The order of the low levels of He₂H₂⁴⁺ (R × 5R/4 rectangle, R = 1.5 bohr)

Two electrons move in the continuum around fixed nuclei: He(1), He(2), H(1) and H(2) go round a rectangle, whose side He(1)–He(2) is R and whose side He(2)–H(1) is 5R/4, where R = 1.5. In atomic units Ĥ = h₁ + h₂ + 1/r₁₂, with h = −∇²/2 − 2/r_He(1) − 2/r_He(2) − 1/r_H(1) − 1/r_H(2). Energies omit the nuclear repulsion, 1/1.5 + 4/1.5 + 2·2/1.875 + 2·2/2.401 ≈ 7.133. The point group is C2v, with He(1) at (0, −0.75, −0.63), He(2) at (0, 0.75, −0.63), H(1) at (0, 0.75, 1.25) and H(2) at (0, −0.75, 1.25). Levels are numbered 1¹A₁, 2¹A₁, … in each sector. How much of their order can be proved?

Bounds are rounded outwards (lower ones down, upper ones up). Gaps come from the printed numbers.

The states of h below −0.88 are counted by the eigenvalues above 1 of its Birman–Schwinger kernel. Expanding that in 2024 Sturmians, with a bound on the rest, shows that eigenvalue number 29 is at most 0.967, so there are only 28: 12×a₁ + 7×b₂ + 6×b₁ + 3×a₂. Gaussian orbitals |i⟩ approximate those, and 2×b₁ + 3×b₂ + 5×a₁ + a₂ more allow for correlation. Bounds on their residuals prove h ≥ Σ eᵢ|i⟩⟨i| − 0.88(1 − P), where P projects on all 39. These are the main ones used below, with their radius about the centre of charge, their mean inverse distance from each kind of centre (which shows where they sit) and their e:

orbital | √⟨r²⟩ | ⟨1/r_He(1)⟩ | ⟨1/r_H(1)⟩ | e
1a₁ | 1.11 | 1.36 | 0.51 | −4.637
1b₂ | 1.29 | 1.42 | 0.49 | −3.761
2a₁ | 1.53 | 0.62 | 1.00 | −3.121
1b₁ | 1.68 | 0.67 | 0.49 | −2.454
2b₂ | 1.9 | 0.56 | 0.89 | −2.268
3a₁ | 2.2 | 0.62 | 0.48 | −2.096
4a₁ | 2.1 | 0.62 | 0.49 | −1.935
5a₁ | 2.2 | 0.58 | 0.47 | −1.755
2b₁ | 2.3 | 0.47 | 0.51 | −1.700

Without repulsion a configuration has its bare energy, the sum of its e. A state with an electron outside P is only known to lie above −4.637 − 0.88 = −5.517, a ceiling on every bound from these orbitals. Bazley's projection restores part of the repulsion: by Cauchy–Schwarz, 1/r₁₂ is at least the operator that is (Q r₁₂ Q)⁻¹ on a set Q of configurations and 0 elsewhere, so that replacement lowers every level. Here Q holds all 1521 products, and the true Ĥ in the same space gives upper bounds (43 s). Each gap is relative to the level's distance below the one-electron ion at −4.636.

level | leading configuration (uncertified) | its bare energy | lower | upper | gap
1¹A₁ | (1a₁)² 95% | −4.637 − 4.637 = −9.274 | −8.370 | −8.330 | 1.1%
1³B₂ | 1a₁ 1b₂ 99% | −4.637 − 3.761 = −8.398 | −7.773 | −7.761 | 0.38%
1¹B₂ | 1a₁ 1b₂ 93% | −4.637 − 3.761 = −8.398 | −7.304 | −7.215 | 3.5%
1³A₁ | 1a₁ 2a₁ 98% | −4.637 − 3.121 = −7.758 | −7.235 | −7.226 | 0.35%
2¹A₁ | 1a₁ 2a₁ 94% | −4.637 − 3.121 = −7.758 | −7.155 | −7.137 | 0.72%
3¹A₁ | (1b₂)² 87% | −3.761 − 3.761 = −7.522 | −6.656 | −6.586 | 3.6%
1³B₁ | 1a₁ 1b₁ 97% | −4.637 − 2.454 = −7.091 | −6.524 | −6.512 | 0.64%
2¹B₂ | 1a₁ 2b₂ 60% | −4.637 − 2.268 = −6.905 | −6.469 | −6.462 | 0.38%
1¹B₁ | 1a₁ 1b₁ 94% | −4.637 − 2.454 = −7.091 | −6.444 | −6.419 | 1.4%
2³B₂ | 1a₁ 2b₂ 79% | −4.637 − 2.268 = −6.905 | −6.440 | −6.430 | 0.56%
3³B₂ | 1b₂ 2a₁ 79% | −3.761 − 3.121 = −6.882 | −6.345 | −6.333 | 0.71%
3¹B₂ | 1b₂ 2a₁ 56% | −3.761 − 3.121 = −6.882 | −6.241 | −6.196 | 2.9%
2³A₁ | 1a₁ 3a₁ 94% | −4.637 − 2.096 = −6.733 | −6.224 | −6.213 | 0.70%
4¹A₁ | 1a₁ 3a₁ 88% | −4.637 − 2.096 = −6.733 | −6.155 | −6.127 | 1.9%
3³A₁ | 1a₁ 4a₁ 90% | −4.637 − 1.935 = −6.572 | −6.080 | −6.067 | 0.91%
5¹A₁ | 1a₁ 4a₁ 80% | −4.637 − 1.935 = −6.572 | −6.036 | −6.008 | 2.0%
4³A₁ | 1a₁ 5a₁ 90% | −4.637 − 1.755 = −6.392 | −5.923 | −5.905 | 1.4%
2³B₁ | 1a₁ 2b₁ 95% | −4.637 − 1.700 = −6.337 | −5.905 | −5.891 | 1.1%

The same calculation puts every other level at −5.890 or above, so exactly 9·1 + 9·3 = 36 states lie lower, counting each level's spin and spatial degeneracy. The proved order is 1¹A₁ < 1³B₂ < {1¹B₂, 1³A₁} < 2¹A₁ < 3¹A₁ < 1³B₁ < 2¹B₂ < {1¹B₁, 2³B₂} < 3³B₂ < {3¹B₂, 2³A₁} < 4¹A₁ < 3³A₁ < 5¹A₁ < {4³A₁, 2³B₁}, with overlapping enclosures in braces. Repulsion puts 2¹B₂ below 1¹B₁, although 1a₁ 2b₂ starts 0.186 above 1a₁ 1b₁.

Separate Temple–Lehmann bounds with correlated Gaussians narrow 1¹A₁ to [−8.3339325, −8.3339091], 1³B₂ to [−7.7624802, −7.7624623], 1³A₁ to [−7.2272089, −7.2271284], 2³B₂ to [−6.4351, −6.4313] and 3³B₂ to [−6.3387, −6.3347].

Where one configuration makes up at least half of both a triplet and a singlet of the same symmetry, the best of these enclosures test Hund's rule. The means are those of the pure configuration in each spin:

configuration | levels | ⟨r₁₂⟩ | ⟨1/r₁₂⟩ | singlet − triplet | lower level
1a₁ 1b₂ | 1³B₂, 1¹B₂ | 1.73, 1.03 | 0.650, 1.32 | [0.4584623, 0.5474802] | triplet
1a₁ 2a₁ | 1³A₁, 2¹A₁ | 2.07, 1.87 | 0.548, 0.682 | [0.0721284, 0.0902089] | triplet
1a₁ 1b₁ | 1³B₁, 1¹B₁ | 1.92, 1.71 | 0.606, 0.748 | [0.068, 0.105] | triplet
1a₁ 2b₂ | 2³B₂, 2¹B₂ | 2.26, 2.23 | 0.508, 0.566 | [−0.0377, −0.0269] | singlet
1b₂ 2a₁ | 3³B₂, 3¹B₂ | 2.09, 2.06 | 0.544, 0.608 | [0.0937, 0.1427] | triplet
1a₁ 3a₁ | 2³A₁, 4¹A₁ | 2.17, 2.06 | 0.549, 0.673 | [0.058, 0.097] | triplet
1a₁ 4a₁ | 3³A₁, 5¹A₁ | 2.19, 2.13 | 0.545, 0.640 | [0.031, 0.072] | triplet